Quantum Max Cut on a graph with 6 vertices and 9 edges, with weights

On 6 qubits, hᵢⱼ = (1 − SWAPᵢⱼ)/2 projects on a singlet. Bound the top eigenvalue λ of Σ w hᵢⱼ over the 9 edges:
w = 2 on 1–2, 3–4, 3–5, 4–5
w = 1 on 2–3, 2–4, 2–5, 4–6, 5–6

Bounds are rounded outwards (lower ones down, upper ones up). Percentages come from the printed bounds, and the share of λ that the matching achieves is rounded down.

Any state's score bounds λ from below. A maximum cut, {1,4,5} | {2,3,6}, misses 2–3, 4–5, and scores 10/2 as a product state. Singlets on the matching 1–2, 3–5, 4–6 leave 1/4 on the other edges, and score 5 + 8/4 = 7.

From above, a star of d edges has Σh ≤ (d+1)/2, so the positive parts of 2⟨h⟩ − 1 form a fractional matching. Its dual, yᵢ + yⱼ ≥ w with y = 2 on {2} and 1 on {3,4,5} (0 elsewhere), gives λ ≤ (13 + 5)/2 = 9.

Squares of Hermitian operators are nonnegative, and expand by h² = h and {hᵢⱼ, hᵢₖ} = (hᵢⱼ + hᵢₖ − hⱼₖ)/2. Images are under (4 5).
  (7 − 6h₁₂ − (h₂₃ + h₂₄ + h₂₅))² = 49 − 39h₁₂ − 9(h₂₃ + h₂₄ + h₂₅) − 3(h₁₃ + h₁₄ + h₁₅) − 0.5(h₃₄ + h₃₅ + h₄₅), weight 13
  (3 − h₂₃ − 2(h₃₄ + h₃₅))² = 9 − 3h₂₃ − 5(h₃₄ + h₃₅) − (h₂₄ + h₂₅) − 2h₄₅, weight 27
  (9 − 2h₂₄ − 6(h₃₄ + h₄₅) − 5h₄₆)² = 81 − 15(h₂₄ + h₃₆ + h₅₆) − 33(h₃₄ + h₄₅) − 30h₄₆ − 6(h₂₃ + h₂₅) − 5h₂₆ − 18h₃₅, weight 6, 2 images
  (3 − 2(h₃₄ + h₃₅ + h₄₅))² = 9 − 6(h₃₄ + h₃₅ + h₄₅), weight 15
The weighted sum is ≥ 0, with constant 13×49 + 27×9 + 2×6×81 + 15×9 = 1987. Dropping non-edges, each coefficient of −h should reach 270w:
  1–2: 13×39 = 507, short by 33
  2–3: 13×9 + 27×3 + 2×6×6 = 270
  2–4, 2–5: 13×9 + 27×1 + 6×15 + 6×6 = 270
  3–4, 3–5: 13×0.5 + 27×5 + 6×33 + 6×18 + 15×6 = 537.5, short by 2.5 each
  4–5: 13×0.5 + 27×2 + 2×6×33 + 15×6 = 546.5
  4–6, 5–6: 6×30 + 6×15 = 270
Since h ≤ 1, λ ≤ (1987 + 38)/270 = 7.5.

Diagonalization certifies 7.31594 ≤ λ ≤ 7.31595. Measured from the lower end, the stars are 23% off and these squares 2.5%. At level k of a hierarchy, a semidefinite program finds the best sum of squares of degree-k polynomials in Paulis or swaps:
  Pauli level 1 (11 moments): λ ≤ 8.5001, 16% off
  swap level 1 (38 moments): λ ≤ 7.31595, <0.001% off
  Pauli level 2 (38 moments): λ ≤ 7.31595, <0.001% off
  swap level 2 (47 moments, 0.1 s): λ ≤ 7.31595, <0.001% off

Total spin 3 scores 0. For each lower total spin S, the top eigenvalue, and its bound from swap level 1 with ⟨hS²⟩ = S(S+1)⟨h⟩ imposed:
  S = 2, irrep [5,1], dimension 6 − 1 = 5: 4; bound 4.001
  S = 1, irrep [4,2], dimension 15 − 6 = 9: x/2 ≈ 6.366, where x² − 22x + 118 = 0; bound 6.372
  S = 0, irrep [3,3], dimension 20 − 15 = 5: x/2 ≈ 7.316, where x³ − 30x² + 282x − 836 = 0; bound 7.316
Only S = 0 has a bound reaching λ.

By the printed squares alone, the matching achieves 7/7.5 ≥ 93.3% of λ.